Five spin-½ electrons on Haldane's sphere at 2l = 5 with gate-screened repulsion in the n = 1 level, total spin 3/2

N = 5 spin-½ electrons share the 6 orbitals of one Landau level on a sphere, a finite shell with l = 5/2. That is one flux quantum above the value 2l = N − 1 of the ferromagnetic ν = 1 state. With n_m the number of pairs of angular momentum 2l − m (spin triplets for odd m, singlets otherwise), and Haldane's pseudopotentials V_m as coefficients,
H = 0.7641 n₀ + 0.4935 n₁ + 0.6731 n₂ + 0.4283 n₃ + 0.3589 n₄ + 0.333 n₅.
These are the rounded values for 1/r − 1/√(r² + 16) (in units of e²/εℓ) in the n = 1 Landau level, with r the chord in magnetic lengths ℓ and radius √(3/2). There is no neutralizing background. Bound the lowest energy E with total spin S = 3/2.

Bounds are rounded outwards (lower ones down, upper ones up), and the certificate's constant down. Gaps come from the printed numbers.

The 6 numbers n_m ≥ 0 sum to 10, of which S(S + 1)/2 + 3N(N − 2)/8 = 15/2 are triplets. Spread evenly over the pair states they give 5.1477, the mean energy of all 84 states with S = S_z = 3/2. The best S = 3/2 vector in 12 occupation states (20 ms) gives E ≤ 4.8609. Gaps to the upper bound are given as shares of the 0.2868 gained below that mean.

Minimizing ⟨H⟩ over mean n_m, under conditions that every state obeys, bounds E from below. The rank-k density multipole has the square G_k = 5 + 2 Σ R_k(m) n_m ≥ 0, where the 6j symbol in R_k(m) = 6(−1)^m{5/2 5/2 5−m; 5/2 5/2 k} makes it a polynomial in x = (5 − m)(6 − m)/17.5 − 1: R₁ = x, R₂ = (105 x² + 6 x − 35)/64. The spin density gives G′_k = 15 + 2 (Σ_triplet − 3 Σ_singlet) R_k n_m ≥ 0.
With G₁ alone, the minimum 4.4079 has n₁ = 6.3125, n₄ = 2.5 and n₅ = 1.1875, where R₁ ≈ 0.143, −0.886, −1.000 and G₁ = 0.
With G₁, …, G₃ alone, the minimum 4.5143 has n₀ = 5/52, n₁ ≈ 5.61, n₃ ≈ 1.89 and n₄ = 125/52, where R₃ ≈ 0.119, −0.452, 0.414, −0.314 and G₁ = G₃ = 0.
Each row gives the bound, and the multipole that its minimum violates most (relative to its constant term), both from unrounded n_m.
conditions | E ≥ | gap | worst multipole | time
G_k, k ≤ 1 | 4.4079 | 158% | G₃ = −4.7 | <1 ms
G_k, k ≤ 2 | 4.4079 | 158% | G₃ = −4.7 | <1 ms
G_k, k ≤ 3 | 4.5143 | 121% | all ≥ 0 | <1 ms
all G_k, G′_k | 4.5143 | 121% | all ≥ 0 | <1 ms
Onsager's choice, subtracting the potential's own multipole expansion, gives 4.2968 (gap 197%).

A rounded certificate for the full linear program subtracts
0.1094 G₁ + 0.0634 G₃ − 0.073 (triplets − 15/2)
from H, leaving the constant −1.411500 and pair energies ≥ 0.592545. So E ≥ 10·0.592545 − 1.411500 ≥ 4.5139. The best trial state's excess of 0.3470 over that sits, by unrounded values, in G₃ (35%), n₂ (35%), n₅ (16%) and G₁ (14%). The unrounded certificate, which isn't printed, proves the stronger 4.5143.

For cubic O, O†O + OO† has no three-body part, so it constrains the n_m too. Its positivity for O = a†a†a† (T1: 10 blocks up to 2×2, 20 ms) gives 4.5961 (gap 92%). Adding O = a†a†a (T2: 15 blocks up to 6×6, 40 ms) gives 4.7174 (gap 50%). In all, 4.7174 ≤ E ≤ 4.8609, with the lower bound from the run with T2, whose own certificate isn't printed.

The mean n_m at each optimum, and the structure factor from all the unrounded n_m (uncertified):
m | x | spread evenly | linear program | + T1, T2 | best trial
0 | 0.71 | 1.31 | 0.10 | 0.06 | 0.22
1 | 0.14 | 4.50 | 5.61 | 5.17 | 4.94
2 | −0.31 | 0.83 | 0 | 0.85 | 1.20
3 | −0.66 | 2.50 | 1.89 | 2.13 | 2.21
4 | −0.89 | 0.36 | 2.40 | 1.59 | 1.09
5 | −1.00 | 0.50 | 0 | 0.20 | 0.35
G_k/5 for k = 1, …, 5, linear program: 0, 0.60, 0, 0.11, 1.36.
+ T1, T2: 0.00, 0.42, 0.27, 0.37, 1.06.
Best trial: 0.09, 0.36, 0.39, 0.52, 0.86.

The same conditions, spin by spin:
S | E ≥ | E ≤
1/2 | 4.8766 | 4.9017
3/2 | 4.7174 | 4.8609
5/2 | 4.5306 | 4.6107
So the ground state has S = 5/2.